Grand potential of free fermions on a two-dimensional net with coordination 6 and 8 at T = 1

The infinite net has sites A, B and C in each cell (r₁,r₂). The bonds are A–A(0,1), A–B, A–C, A–C(0,−1), A–C(1,−1), B–B(0,1), B–C, B–C(1,0), B–C(1,−1), C–C(0,1) and their translates, where a bare letter means cell 0. Spinless fermions hop with the one-particle matrix h, whose elements are −1 on every bond, with site energies 1 on A, B and −1 on C measured from the chemical potential. With Boltzmann's constant 1, bound W = 1/6 − T ln 2 − Ω, where Ω is the grand potential per site.

Bounds are rounded outwards (lower ones down, upper ones up), and the gaps between them come from the printed numbers.

Over h's eigenvalues ε, Ω = ⟨ε⟩/2 − T⟨ln 2cosh(ε/2T)⟩. So W is the mean of g(x) = ln cosh((1/2)√x) over the spectrum of x = h². As a sum of T ln(1 + x/ν²) over Matsubara frequencies ν, g has derivatives of alternating sign. The absolute entries of h map the site weights (3, 3, 4) to (24, 24, 30), at most 8 times as much, so x ≤ 64.

Summing the squares in a row of hᵏ gives the diagonal of h²ᵏ.
At A and B, h²: 7×1² = 7; h⁴: 7² + 4² + 2×3² + 6×2² + 12×1² = 119; h⁶: 21² + 2×20² + 2×19² + 17² + 9² + 8² + 2×7² + 3×6² + 3×5² + 7×4² + 10×3² + 5×2² + 3×1² = 2903.
At C, h²: 9×1² = 9; h⁴: 9² + 2×4² + 4×3² + 12×2² + 4×1² = 201; h⁶: 29² + 2×28² + 2×21² + 2×20² + 2×17² + 4×10² + 2×9² + 2×8² + 4×7² + 6×6² + 2×5² + 2×4² + 6×3² + 8×2² + 2×1² = 5941.

For k = 0, 1, …, the moments mₖ = ⟨xᵏ⟩ begin 1, 23/3, 439/3, 11747/3, 375623/3, 13303883/3, 500776147/3, 19577415335/3. The means of (64 − x)xᵏ begin 169/3, 1033/3, 16349/3, 125395, 3578663, 350672365/3.

A Gauss, Radau or Lobatto rule replaces the spectrum by a few weighted nodes with the same moments up to order K, fixing none, one or both ends of x's range as nodes. The others are the roots of a polynomial that is orthogonal under the weight which vanishes at those ends. The rule integrates a Hermite interpolant of g, whose remainder has one sign, so rules with a node at 0 give lower bounds and the others upper bounds.
K = 1: Lobatto gives (169/192) g(0) + (23/192) g(64), so W ≥ 0.396.
   Gauss gives g(23/3), so W ≤ 0.753.
K = 2: Radau gives (788/1317) g(0) + (529/1317) g(439/23), so W ≥ 0.604.
   Radau gives 0.97315 g(1033/169) + 0.026849 g(64) ≈ 0.6073 + 0.0888, so W ≤ 0.697.
K = 3: Lobatto gives 0.5403 g(0) + 0.4516 g(15.83) + 0.008107 g(64) ≈ 0 + 0.5937 + 0.0268, so W ≥ 0.620.
   Gauss, from the roots of 197x² − 6286x + 19365, gives 0.8315 g(3.455) + 0.1685 g(28.45) ≈ 0.3169 + 0.3334, so W ≤ 0.651.
K = 4: Radau, from the roots of 19365x² − 870599x + 6726622, gives 0.4290 g(0) + 0.4911 g(9.912) + 0.07986 g(35.05) ≈ 0 + 0.453 + 0.181, so W ≥ 0.634.
   Radau, from the roots of 423973x² − 11671687x + 30327326, gives 0.7859 g(2.905) + 0.2113 g(24.62) + 0.002829 g(64) ≈ 0.2563 + 0.3792 + 0.0094, so W ≤ 0.645.
K = 5: Lobatto, from the roots of x² − 40.723x + 280.34, gives 0.40241 g(0) + 0.49433 g(8.775) + 0.10233 g(31.95) + 0.00093435 g(64) ≈ 0 + 0.4144 + 0.2186 + 0.0031, so W ≥ 0.6361.
   Gauss, from the roots of 2164331x³ − 121794857x² + 1533316610x − 2407578688, gives 0.658832 g(1.82660) + 0.293448 g(15.7289) + 0.0477196 g(38.7181) ≈ 0.1402 + 0.3840 + 0.1155, so W ≤ 0.6397.

Gaps are relative to the last row's midpoint, W ≈ 0.638, and some odd K are skipped.
K | W ≥ | W ≤ | gap/W
6 | 0.6380 | 0.6393 | 0.20%
7 | 0.63819 | 0.63863 | 0.069%
8 | 0.63838 | 0.63856 | 0.028%
10 | 0.638435 | 0.638458 | 0.0036%
12 | 0.6384429 | 0.6384461 | 0.00050%
14 | 0.63844389 | 0.63844435 | 7.2×10⁻⁵%
These rules and 20 exact moments took 0.1 s. The high-temperature series begins with about 0.95833 − 0.76215 + 1.3596 − 3.2994 ≈ −1.744, with growing terms from the second on. Over a range of T, K = 8 gives:
T | W ≥ | W ≤
4 | 0.228831 | 0.228832
2 | 0.411069 | 0.411071
1 | 0.63838 | 0.63856
1/2 | 0.8352 | 0.8409
1/4 | 0.957 | 0.985

Now reverse the hopping's sign on the A–C(0,−1) bonds.
At A, h²: 7×1² = 7; h⁴: 7² + 3×3² + 6×2² + 11×1² = 111; h⁶: 2×19² + 18² + 2×15² + 14² + 11² + 3×6² + 4×4² + 12×3² + 6×2² + 6×1² = 2123.
At B, h²: 7×1² = 7; h⁴: 7² + 3² + 6×2² + 13×1² = 95; h⁶: 3×17² + 15² + 14² + 12² + 6² + 5² + 3×4² + 13×3² + 7×2² + 5×1² = 1691.
At C, h²: 9×1² = 9; h⁴: 9² + 2×3² + 12×2² + 6×1² = 153; h⁶: 2×24² + 18² + 2×17² + 2×15² + 12² + 11² + 6×6² + 5² + 3×4² + 10×3² + 7×2² + 5×1² = 3181.
The moments become 1, 23/3, 359/3, 6995/3, 51085, 3613643/3, …, first differing at m₂. With the same K for both models, it takes K = 4 to prove that this lowers Ω, by W ≥ 0.658 against the old bound, W ≤ 0.645.